NH₃⁹⁺ as a regular tetrahedron: a two-sided bound from Temple's inequality, with the next level bounded by Sturmians

An electron moves around these fixed nuclei, with positions (x, y, z) in bohr:
  1: charge 7 at (0.001, 0, 0.001)
  2: charge 1 at (−0.069, 0.07, −0.097)
  3: charge 1 at (−0.069, −0.07, −0.097)
  4: charge 1 at (−0.139, 0, 0.001)
E is the ground-state energy. In atomic units, without the constant repulsion between the nuclei, H = −∇²/2 + V, where V is the sum over the nuclei of −(charge)/(distance from the nucleus). Write Δ for ∇².
A variational calculation with many Gaussians gives E ≈ −41.335 (computed). It guides the search, but the proof does not rely on it. The task is to bound E from both sides, without a basis set. Proved bounds are rounded outwards at each step, and the window comes from the printed bounds.

Let E₁ be the next level among states that are even in y, as the lowest one is. On these states (H − E)(H − E₁) ≥ 0, as no level lies between. For a trial state with mean ⟨H⟩ < E₁ and variance σ² = ⟨H²⟩ − ⟨H⟩², that gives
  ⟨H⟩ − σ²/(E₁ − ⟨H⟩) ≤ E ≤ ⟨H⟩ (Temple's inequality).
E₁ may be replaced by a proved lower bound that is still above ⟨H⟩, but not by a variational estimate, which is too high. So first bound E₁ from below.

Let T = (k² − ∇²)/2. By the Birman–Schwinger principle, H has as many levels below −k²/2 as −kT⁻¹V has eigenvalues above k. For one nucleus of charge Z, that operator's eigenvalues are Z/n, and its eigenfunctions are the Sturmians of shell n, which are hydrogen-like orbitals that all have the exponent k. Keep the shells n ≤ N on each nucleus, and raise its other eigenvalues to Z/(N + 1). In the inner product ⟨f|T|g⟩, that gives
  −kT⁻¹V ≤ C + F,
where the number C is the sum of Z/(N + 1) over the nuclei, and F is the sum of Z(1/n − 1/(N + 1)) times the projection on each shell that is kept. F has finite rank, so its eigenvalues are those of a small matrix of the Sturmians' overlaps. These are polynomials times exponentials, such as (1 + kR) exp(−kR) for two 1s Sturmians a distance R apart. If C plus F's second largest eigenvalue on these states is at most k, then E₁ ≥ −k²/2. Each step tries one more shell on each group of nuclei, up to N = 3, and keeps the best if it gains enough. Here are the smallest such k, rounded up, as shells are added, where N is listed for the groups of nuclei {1} and {2, 3, 4}:
  N | size of the matrix | C | k | F's two largest eigenvalues | −k²/2, rounded down
  1, 1 | 3 | 5.000 | 5.23 | 4.613, 0.221 | −14
One more step, not shown, raises the bound by less than 5% of its distance from the computed E, so it is not kept. At k = 5.23, the condition was verified in interval arithmetic, which proves E₁ ≥ −14.

Terms that are alike share a coefficient, and are written as sums:
  Σ is over all the nuclei
  Σ_A is over nucleus 1
  Σ_B is over nuclei 2, 3 and 4
  Σ_K is over the pairs (1, 2), (1, 3) and (1, 4), 0.14 apart
  Σ_L is over the pairs (2, 3), (2, 4) and (3, 4), 0.14 apart
Inside a sum, a is the electron's distance from the first nucleus and b from the second. So |∇a| = 1 and Δa = 2/a, and c = ∇a·∇b is the cosine of the angle between the directions to the two nuclei. Also r² = x² + y² + z².

Now take ψ = P, with P a combination of Slater-like functions, so that Hψ = VP − ΔP/2. The variance is the mean square of Hψ/ψ − ⟨H⟩, the deviation of the local energy. The tables of regions show where that is large, but do not steer the search. Each round scans a fixed list of functions, with exponents and constants sized from the variational calculation, skipping any that are nearly combinations of those in use. Of the candidates that do not raise ⟨H⟩ too far, it keeps the one that gives the least σ². The others shown are sampled afterwards, favouring a low σ² or ⟨H⟩ but leaving out near-ties with the one kept. These rounds are only computed, and the last state is then treated rigorously.

Using the computed E, draw an exponent at random near 0.9√(−2E), and round it. Start with equal orbitals on all the nuclei, P = Σ(exp(−7.9a)).
Then ⟨H⟩ ≈ −37.2 and σ² ≈ 670. Temple's correction is about 670/23 ≈ 29.

Round 1. The variance comes from these regions:
  region | probability | share of σ² | mean deviation there
  within 0.05 of nucleus 1 | 2% | 32% | −90
  within 0.05 of nucleus 2, 3 or 4 | 5% | 45% | 50
  in between | 83% | 23% | −1
  over 0.3 from every nucleus | 10% | under 0.5% | 1.9
Some of the candidates have these Laplacians:
  f = Σ_K(exp(−7.9b)/(0.5 + a)), Δf = Σ_K((−15.8/(b(0.5 + a)) + 62.41/(0.5 + a) − 2/(a(0.5 + a)²) + 15.8c/(0.5 + a)² + 2/(0.5 + a)³) exp(−7.9b)).
  f = Σ_B(exp(−7.9a)), Δf = Σ_B((62.41 − 15.8/a) exp(−7.9a)).
  f = Σ_L((a − b) exp(−7.9a) + (b − a) exp(−7.9b)), Δf = Σ_L((2/a − 15.8(a − b)/a − 2/b + 15.8(c − 1) + 62.41(a − b)) exp(−7.9a) + (−2/a + 2/b − 15.8(b − a)/b + 15.8(c − 1) + 62.41(b − a)) exp(−7.9b)).
  f = Σ_K(exp(−7.9a)/(0.5 + b)), Δf = Σ_K((−15.8/(a(0.5 + b)) + 62.41/(0.5 + b) − 2/(b(0.5 + b)²) + 15.8c/(0.5 + b)² + 2/(0.5 + b)³) exp(−7.9a)).
With the coefficients that minimize σ² for each of the 83 candidates, the results include:
  function | its coefficient | ⟨H⟩ | σ²
  Σ_K(exp(−7.9b)/(0.5 + a)) | −0.54 | −37.31 | 273
  Σ_B(exp(−7.9a)) | −0.92 | −41.04 | 21.2
  Σ_L((a − b) exp(−7.9a) + (b − a) exp(−7.9b)) | 1.7 | −37.85 | 394
  Σ_K(exp(−7.9a)/(0.5 + b)) | 2.9 | −41.28 | 20.0
Keep Σ_K(exp(−7.9a)/(0.5 + b)). Rounded, P = Σ(exp(−7.9a)) + 3 Σ_K(exp(−7.9a)/(0.5 + b)).
Then ⟨H⟩ ≈ −41.28 and σ² ≈ 20. Temple's correction is about 20/27 ≈ 0.74.

Round 2. The variance comes from these regions:
  region | probability | share of σ² | mean deviation there
  within 0.05 of nucleus 1 | 5% | 37% | 9
  within 0.05 of nucleus 2, 3 or 4 | 4% | 46% | 9
  in between | 85% | 17% | −1.0
  over 0.3 from every nucleus | 6% | under 0.5% | 0.6
Some of the candidates have these Laplacians:
  f = r² exp(−7.9√(0.1 + r²)), Δf = (6 + 62.41r⁴/(0.1 + r²) + 7.9r⁴/((0.1 + r²)√(0.1 + r²)) − 55.3r²/√(0.1 + r²)) exp(−7.9√(0.1 + r²)).
  f = Σ_K(ab exp(−7.5a − 7.5b)), Δf = Σ_K((2a/b + 2b/a − 15a(2 + c) − 15b(2 + c) + 2c + 112.5ab(1 + c)) exp(−7.5a − 7.5b)).
  f = Σ_A(exp(−15a)), Δf = Σ_A((225 − 30/a) exp(−15a)).
  f = exp(−7.9√(0.03 + r²)), Δf = (62.41r²/(0.03 + r²) + 7.9r²/((0.03 + r²)√(0.03 + r²)) − 23.7/√(0.03 + r²)) exp(−7.9√(0.03 + r²)).
With the coefficients that minimize σ² for each of the 82 candidates, the results include:
  function | its coefficient | ⟨H⟩ | σ²
  r² exp(−7.9√(0.1 + r²)) | no gain (meaning under about 1%)
  Σ_K(ab exp(−7.5a − 7.5b)) | 77 | −41.327 | 1.43
  Σ_A(exp(−15a)) | −2.9 | −41.300 | 8.02
  exp(−7.9√(0.03 + r²)) | 9.0 | −41.301 | 2.85
Keep Σ_K(ab exp(−7.5a − 7.5b)). Rounded, P = Σ(exp(−7.9a)) + 4 Σ_K(exp(−7.9a)/(0.5 + b)) + 77 Σ_K(ab exp(−7.5a − 7.5b)).
Then ⟨H⟩ ≈ −41.326 and σ² ≈ 1.5. Temple's correction is about 1.5/27 ≈ 0.056.

Round 3. The variance comes from these regions:
  region | probability | share of σ² | mean deviation there
  within 0.05 of nucleus 1 | 4% | 32% | −0.2
  within 0.05 of nucleus 2, 3 or 4 | 4% | 4% | 0.1
  in between | 85% | 63% | within ±0.05
  over 0.3 from every nucleus | 7% | 1% | 0.01
Some of the candidates have these Laplacians:
  f = Σ_K(exp(−3.95a − 3.95b)/(a + b)), Δf = Σ_K((−7.9/(a(a + b)) − 7.9/(b(a + b)) + 31.205(1 + c)/(a + b) − 2/(a(a + b)²) − 2/(b(a + b)²) + 15.8(1 + c)/(a + b)² + 4(1 + c)/(a + b)³) exp(−3.95a − 3.95b)).
  f = exp(−15√(0.1 + r²)), Δf = (225r²/(0.1 + r²) + 15r²/((0.1 + r²)√(0.1 + r²)) − 45/√(0.1 + r²)) exp(−15√(0.1 + r²)).
  f = Σ_B(a exp(−20a)), Δf = Σ_B((2/a − 80 + 400a) exp(−20a)).
  f = Σ_L(b² exp(−7.9a) + a² exp(−7.9b)), Δf = Σ_L((6 − 15.8b²/a + 62.41b² − 31.6bc) exp(−7.9a) + (6 − 15.8a²/b + 62.41a² − 31.6ac) exp(−7.9b)).
  f = Σ_K((a² − b²) exp(−20a)), Δf = Σ_K((−120a + 40b²/a + 400a² − 400b² + 80bc) exp(−20a)).
  f = Σ_A(a² exp(−15a)), Δf = Σ_A((6 − 90a + 225a²) exp(−15a)).
With the coefficients that minimize σ² for each of the 79 candidates, the results include:
  function | its coefficient | ⟨H⟩ | σ²
  Σ_K(exp(−3.95a − 3.95b)/(a + b)) | −0.050 | −41.329 | 0.554
  exp(−15√(0.1 + r²)) | 55 | −41.332 | 1.22
  Σ_B(a exp(−20a)) | no gain
  Σ_L(b² exp(−7.9a) + a² exp(−7.9b)) | −0.28 | −41.328 | 1.41
  Σ_K((a² − b²) exp(−20a)) | −4.3 | −41.325 | 1.05
  Σ_A(a² exp(−15a)) | 14 | −41.328 | 1.42
Keep Σ_K(exp(−3.95a − 3.95b)/(a + b)). Rounded, P = Σ(exp(−7.9a)) + 3.7 Σ_K(exp(−7.9a)/(0.5 + b)) + 50 Σ_K(ab exp(−7.5a − 7.5b)) − 0.05 Σ_K(exp(−3.95a − 3.95b)/(a + b)).
Then ⟨H⟩ ≈ −41.329 and σ² ≈ 0.55. Temple's correction is about 0.55/27 ≈ 0.020.
One more round finds a smaller σ², but it is below the search's preset floor on σ², so that state is not kept, and the search stops.

For the last state kept, integration with interval arithmetic on boxes, with separate bounds at the nuclei and far away, gives −41.3307 ≤ ⟨H⟩ ≤ −41.3273 and σ² ≤ 0.558. Temple's correction is at most 0.558/27.3 ≤ 0.0205, which proves −41.3512 ≤ E ≤ −41.3273, a window of 0.024.